Bounds on BHe₂⁷⁺ (equilateral triangle, R = 0.5 bohr) carried over from other molecules

Two electrons move in the continuum around fixed nuclei: B, He(1) and He(2) form an equilateral triangle of side R, where R = 0.5. In atomic units Ĥ = h₁ + h₂ + 1/r₁₂, with h = −∇²/2 − 5/r_B − 2/r_He(1) − 2/r_He(2). Energies omit the nuclear repulsion, 4/0.5 + 2·10/0.5 = 48. The point group is C2v, with B at (0, 0, 0.19), He(1) at (0, 0.25, −0.24) and He(2) at (0, −0.25, −0.24). How well do certified results for other charges and sizes bound the energy E of its lowest singlet and triplet, with no new integral?

Bounds are rounded outwards (lower ones down, upper ones up), with L/κ and its weighted sum rounded down and the cost of missing charge up. Percentages come from the printed numbers.

Let another molecule have the certified lower bound L, and fit on some of these centres when enlarged κ times. Scaling gives κT − ΣZ/r + 1/r₁₂ ≥ L/κ with its charges Z, where T is the kinetic energy. Averaging over equivalent placings shares those charges out. From a library of solved molecules of comparable charge and size, a linear program picks some, with weights w that use no more repulsion than Ĥ has (Σw ≤ 1), and leave a share t = 1 − Σwκ ≥ 0 of T. If charges totalling z are missing once w is rounded down, they and tT are bounded like a hydrogenic atom, which costs z²/t for singlets and 5z²/(8t) for triplets. Then E is at least Σ wL/κ less that cost. Each row names a molecule, its charges and the centres that it is put on, and κ is the first two centres' distance here over that in the molecule (rounded up if irrational).

singlets of diatomics | L | κ | Z at B | Z at He(1) | L/κ | w
LiHe³⁺ (3, 2) on B, He(1) | −11.675 | 0.5/1 = 0.5 | 3 | 1 | −23.350 | 2/11
Li₂⁴⁺ (3, 3) on B, He(1) | −16.541 | 0.5/0.8 = 0.625 | 3 | 1.5 | −26.466 | 4/11
BBe⁷⁺ (5, 4) on B, He(1) | −37.206 | 0.5/0.6 = 5/6 | 5 | 2 | −44.648 | 1/11
OC¹²⁺ (8, 6) on B, He(1) | −103.824 | 0.5/0.3 = 5/3 | 8 | 3 | −62.295 | 4/11
weighted sum |  | 1 | 5 | 2 | −40.5811 | 1

No charge is missing, so E ≥ −40.5811.

singlets of up to three centres | L | κ | Z at B | Z at He(1) | L/κ | w
FBe¹¹⁺ (9, 4) on B, He(1) | −103.222 | 0.5/0.3 = 5/3 | 9 | 2 | −61.934 | 0.2
BeHe₂⁶⁺ (4, 2, 2) on B, He(1), He(2) | −27.887 | 0.5/0.6 = 5/6 | 4 | 2 | −33.465 | 0.8
weighted sum |  | 1 | 5 | 2 | −39.1588 | 1

No charge is missing, so E ≥ −39.1588. From above, the library's best singlet trial function for this shape, that of BeHeH⁵⁺ (4, 2, 1) on B, He(1), He(2), with κ = 5/6, has T ≤ 14.395, 1/r₁₂ ≤ 2.247 and Σ1/r ≥ 7.306 at B, 3.950 at He(1) and 3.611 at He(2), so E ≤ 14.395/(5/6)² + (2.247 − 5·7.306 − 2·3.950 − 2·3.611)/(5/6) ≤ −38.557.

triplets of diatomics | L | κ | Z at B | Z at He(1) | L/κ | w
LiHe³⁺ (3, 2) on B, He(1) | −9.863 | 0.5/1 = 0.5 | 3 | 1 | −19.726 | 2/11
Li₂⁴⁺ (3, 3) on B, He(1) | −14.232 | 0.5/0.8 = 0.625 | 3 | 1.5 | −22.772 | 4/11
BBe⁷⁺ (5, 4) on B, He(1) | −32.201 | 0.5/0.6 = 5/6 | 5 | 2 | −38.642 | 1/11
OC¹²⁺ (8, 6) on B, He(1) | −83.909 | 0.5/0.3 = 5/3 | 8 | 3 | −50.346 | 4/11
weighted sum |  | 1 | 5 | 2 | −33.6879 | 1

No charge is missing, so E ≥ −33.6879.

triplets of up to three centres | L | κ | Z at B | Z at He(1) | L/κ | w
BeHe₂⁶⁺ (4, 2, 2) on B, He(1), He(2) | −22.492 | 0.5/0.6 = 5/6 | 4 | 2 | −26.991 | 1
weighted sum |  | 5/6 | 4 | 2 | −26.9910 | 1

With z = 1 and t = 1/6, E ≥ −26.9910 − 3.7500 = −30.7410. From above, the library's best triplet trial function for this shape, that of BeHe₂⁶⁺ (4, 2, 2) on B, He(1), He(2), with κ = 5/6, has T ≤ 15.411, 1/r₁₂ ≤ 1.315 and Σ1/r ≥ 5.831 at B and 3.973 at He(1)/He(2), so E ≤ 15.411/(5/6)² + (1.315 − 5·5.831 − 4·3.973)/(5/6) ≤ −30.286.

Solving this system directly shows the losses. In brackets is each bound's distance from the direct upper bound, relative to the ionization energy (the ion's ground energy, from a separate trial function, less this level's upper bound: −20.866 + 38.748 = 17.882 for ¹A₁, −20.866 + 30.359 = 9.493 for ³A₁):

spin | direct enclosure | direct, without electron repulsion | carried lower bounds | carried upper bound
singlet | [−38.7482734, −38.7482534] | −41.736 (17%) | −40.5811 (10%), −39.1588 (2.3%) | −38.557 (1.1%)
triplet | [−30.359679, −30.359504] | −31.943 (17%) | −33.6879 (35%), −30.7410 (4.0%) | −30.286 (0.77%)

The carried bounds alone put the triplet at least 7.8160 above the singlet.